Chiral 4-state clock chain, with J₁, J₂, J₃ and D₁

An infinite chain has angles φ that are multiples of 90°. The energy is the sum over i of w = J₁·cos(φᵢ − φᵢ₋₁) + J₂·cos(φᵢ − φᵢ₋₂) + J₃·cos(φᵢ − φᵢ₋₃) + D₁·cos(φᵢ − φᵢ₋₁ − 90°). Bound the least energy per site, E₀, over all sequences, for (J₁, J₂, J₃, D₁) = (−2, −1, 2, 1), (−2, 1, −1, −1) and (−1, 2, −1, 2).

Only the turns φᵢ − φᵢ₋₁ matter. Write each as a digit, in units of 90°. A sequence is a walk v → v′ on 16 states, the last two symbols, and w(x) is the cost of appending x. For any function u, u(v′) − u(v) telescopes, so E₀ ≥ min [w + u(v′) − u(v)] over all steps. Any cycle's mean cost is an upper bound, and the best u reaches the minimum mean cycle.

For (−2, −1, 2, 1), no step is cheaper than appending 0 to 20, so E₀ ≥ −2 − 1 − 2 = −5. Let fₖ(v) = min [w + fₖ₋₁(v′)], with f₀ = 0, be the least cost of k steps from v.

v | w(0) | w(1) | w(2) | w(3) | f₁ | f₂ | f₃ | f₄
00 | −1 | 1 | 1 | −1 | −1 | −3 | −7 | −10
01 | −2 | 0 | 2 | 0 | −2 | −5 | −7 | −8
02 | −3 | 1 | 3 | −1 | −3 | −8 | −9 | −11
03 | −2 | 2 | 2 | −2 | −2 | −6 | −9 | −11
10 | −3 | −1 | 3 | 1 | −3 | −4 | −6 | −10
11 | −4 | 2 | 4 | −2 | −4 | −7 | −8 | −10
12 | −1 | 3 | 1 | −3 | −3 | −6 | −8 | −10
13 | 0 | 0 | 0 | 0 | 0 | −4 | −7 | −9
20 | −5 | 1 | 5 | −1 | −5 | −6 | −8 | −12
21 | −2 | 4 | 2 | −4 | −4 | −5 | −8 | −11
22 | 1 | 1 | −1 | −1 | −1 | −4 | −6 | −8
23 | −2 | −2 | 2 | 2 | −2 | −5 | −7 | −11
30 | −3 | 3 | 3 | −3 | −3 | −5 | −9 | −12
31 | 0 | 2 | 0 | −2 | −2 | −3 | −6 | −9
32 | −1 | −1 | 1 | 1 | −1 | −6 | −7 | −9
33 | −4 | 0 | 4 | 0 | −4 | −7 | −9 | −13

Cutting the walk into free pieces of k steps gives E₀ ≥ min fₖ/k = −5, −4, −3, −13/4. Karp's algorithm finds the cycle (033), which gives E₀ ≤ −3, leaving gaps of 30%, 15%, 0, 3.8%. Gaps are relative to the full range of the energy per site, from the minimum to the maximum mean cycle, 20/3. Take u = min [fₖ + 3k] over k = 0 to 4. Then no excess Δ = w + u(v′) − u(v) + 3 is negative:

v | u | Δ(0) | Δ(1) | Δ(2) | Δ(3)
00 | 0 | 2 | 4 | 2 | 2
01 | 0 | 1 | 2 | 5 | 3
02 | −2 | 0 | 5 | 8 | 4
03 | 0 | 1 | 5 | 5 | 0
10 | 0 | 0 | 2 | 4 | 4
11 | −1 | 0 | 5 | 8 | 2
12 | 0 | 0 | 5 | 4 | 0
13 | 0 | 3 | 3 | 3 | 2
20 | −2 | 0 | 6 | 8 | 4
21 | −1 | 2 | 7 | 6 | 0
22 | 0 | 2 | 3 | 2 | 2
23 | 0 | 1 | 1 | 5 | 4
30 | 0 | 0 | 6 | 4 | 0
31 | 0 | 3 | 4 | 3 | 1
32 | 0 | 0 | 1 | 4 | 4
33 | −1 | 0 | 4 | 8 | 3

Δ vanishes along 33 → 30 → 03 → 33, which repeats (033), so E₀ = (J₁ − J₂ − 3J₃ − 2D₁)/3 = −3. No other cycle ties. A cheapest fault, …(033) 03033 (033)…, pays 1 on 03 → 30. Now vary D₁ alone. As E₀ is concave, certificates at the crossings and limits (not shown) prove the whole table.

a ground state | E₀ | range
(1) | 1 + D₁ | D₁ ≤ −10
(011) | (2D₁ − 7)/3 | −10 ≤ D₁ ≤ 0
(033) | (−7 − 2D₁)/3 | 0 ≤ D₁ ≤ 10
(3) | 1 − D₁ | D₁ ≥ 10

For (−2, 1, −1, −1), no step is cheaper than appending 0 to 22, so E₀ ≥ −2 − 1 − 1 = −4.

v | w(0) | w(1) | w(2) | w(3) | f₁ | f₂ | f₃ | f₄
00 | −2 | −1 | 2 | 1 | −2 | −4 | −6 | −8
01 | −2 | −1 | 2 | 1 | −2 | −3 | −5 | −7
02 | −2 | −1 | 2 | 1 | −2 | −4 | −6 | −8
03 | −2 | −1 | 2 | 1 | −2 | −4 | −6 | −7
10 | −1 | 0 | 1 | 0 | −1 | −3 | −5 | −7
11 | −1 | −2 | 1 | 2 | −2 | −4 | −6 | −8
12 | −3 | −2 | 3 | 2 | −3 | −5 | −7 | −9
13 | −3 | 0 | 3 | 0 | −3 | −5 | −7 | −8
20 | 0 | −1 | 0 | 1 | −1 | −3 | −4 | −6
21 | −2 | −3 | 2 | 3 | −3 | −5 | −7 | −9
22 | −4 | −1 | 4 | 1 | −4 | −5 | −7 | −8
23 | −2 | 1 | 2 | −1 | −2 | −4 | −6 | −7
30 | −1 | −2 | 1 | 2 | −2 | −4 | −5 | −7
31 | −3 | −2 | 3 | 2 | −3 | −4 | −6 | −8
32 | −3 | 0 | 3 | 0 | −3 | −4 | −6 | −7
33 | −1 | 0 | 1 | 0 | −1 | −3 | −5 | −6

So E₀ ≥ min fₖ/k = −4, −5/2, −7/3, −9/4. Karp's algorithm finds the cycle (0), which gives E₀ ≤ −2, leaving gaps of 33%, 8.3%, 5.6%, 4.2%. Gaps are relative to the full range, 6. Take u = min [fₖ + 2k] over k = 0 to 4. Then no excess Δ = w + u(v′) − u(v) + 2 is negative:

v | u | Δ(0) | Δ(1) | Δ(2) | Δ(3)
00 | 0 | 0 | 1 | 4 | 3
01 | 0 | 0 | 1 | 3 | 2
02 | 0 | 0 | 0 | 2 | 3
03 | 0 | 0 | 0 | 3 | 3
10 | 0 | 1 | 2 | 3 | 2
11 | 0 | 1 | 0 | 2 | 3
12 | −1 | 0 | 0 | 4 | 5
13 | −1 | 0 | 2 | 5 | 3
20 | 0 | 2 | 1 | 2 | 3
21 | −1 | 1 | 0 | 4 | 5
22 | −2 | 0 | 2 | 6 | 5
23 | 0 | 0 | 2 | 3 | 1
30 | 0 | 1 | 0 | 3 | 4
31 | −1 | 0 | 1 | 5 | 4
32 | −1 | 0 | 2 | 4 | 3
33 | 0 | 1 | 1 | 2 | 2

Δ vanishes along 00 → 00, which repeats (0), so E₀ = J₁ + J₂ + J₃ = −2. The only other such cycle, (1), shares no state with it, so there is no residual entropy. Now vary J₃ alone.

a ground state | E₀ | range
(0) | J₃ − 1 | J₃ ≤ −1
(1) | −2 | −1 ≤ J₃ ≤ 1/3
(011) | (−5 − 3J₃)/3 | J₃ ≥ 1/3

For (−1, 2, −1, 2), no step is cheaper than appending 3 to 23, so E₀ ≥ −2 − 1 − 2 = −5.

v | w(0) | w(1) | w(2) | w(3) | f₁ | f₂ | f₃ | f₄
00 | 0 | 2 | 0 | −2 | −2 | −5 | −9 | −13
01 | −1 | 1 | 1 | −1 | −1 | −5 | −9 | −13
02 | −2 | 2 | 2 | −2 | −2 | −7 | −11 | −15
03 | −1 | 3 | 1 | −3 | −3 | −7 | −11 | −15
10 | 1 | 3 | −1 | −3 | −3 | −6 | −10 | −14
11 | 0 | 0 | 0 | 0 | 0 | −4 | −8 | −12
12 | −3 | 1 | 3 | −1 | −3 | −6 | −10 | −14
13 | −2 | 4 | 2 | −4 | −4 | −8 | −12 | −16
20 | 2 | 2 | −2 | −2 | −2 | −5 | −9 | −13
21 | −1 | −1 | 1 | 1 | −1 | −4 | −7 | −11
22 | −4 | 2 | 4 | −2 | −4 | −7 | −11 | −15
23 | −1 | 5 | 1 | −5 | −5 | −9 | −13 | −17
30 | 1 | 1 | −1 | −1 | −1 | −4 | −8 | −12
31 | −2 | 0 | 2 | 0 | −2 | −5 | −8 | −12
32 | −3 | 3 | 3 | −3 | −3 | −8 | −12 | −16
33 | 0 | 4 | 0 | −4 | −4 | −8 | −12 | −16

So E₀ ≥ min fₖ/k = −5, −9/2, −13/3, −17/4. Karp's algorithm finds the cycle (3), which gives E₀ ≤ −4, leaving gaps of 13%, 6.3%, 4.2%, 3.1%. Gaps are relative to the full range, 8. Take u = min [fₖ + 4k] over k = 0 to 4. Then no excess Δ = w + u(v′) − u(v) + 4 is negative:

v | u | Δ(0) | Δ(1) | Δ(2) | Δ(3)
00 | 0 | 4 | 6 | 4 | 2
01 | 0 | 3 | 5 | 5 | 3
02 | 0 | 2 | 6 | 6 | 1
03 | 0 | 3 | 7 | 5 | 1
10 | 0 | 5 | 7 | 3 | 1
11 | 0 | 4 | 4 | 4 | 4
12 | 0 | 1 | 5 | 7 | 2
13 | 0 | 2 | 8 | 6 | 0
20 | 0 | 6 | 6 | 2 | 2
21 | 0 | 3 | 3 | 5 | 5
22 | 0 | 0 | 6 | 8 | 1
23 | −1 | 4 | 10 | 6 | 0
30 | 0 | 5 | 5 | 3 | 3
31 | 0 | 2 | 4 | 6 | 4
32 | 0 | 1 | 7 | 7 | 0
33 | 0 | 4 | 8 | 4 | 0

Δ vanishes along 33 → 33, which repeats (3), so E₀ = −J₂ − D₁ = −4. No other cycle ties. A cheapest fault, …(3) 233 (3)…, pays 4 on 33 → 32. Now vary J₃ alone.

a ground state | E₀ | range
(233) | (3J₃ − 5)/3 | J₃ ≤ −7/3
(3) | −4 | −7/3 ≤ J₃ ≤ 5/3
(033) | (−7 − 3J₃)/3 | J₃ ≥ 5/3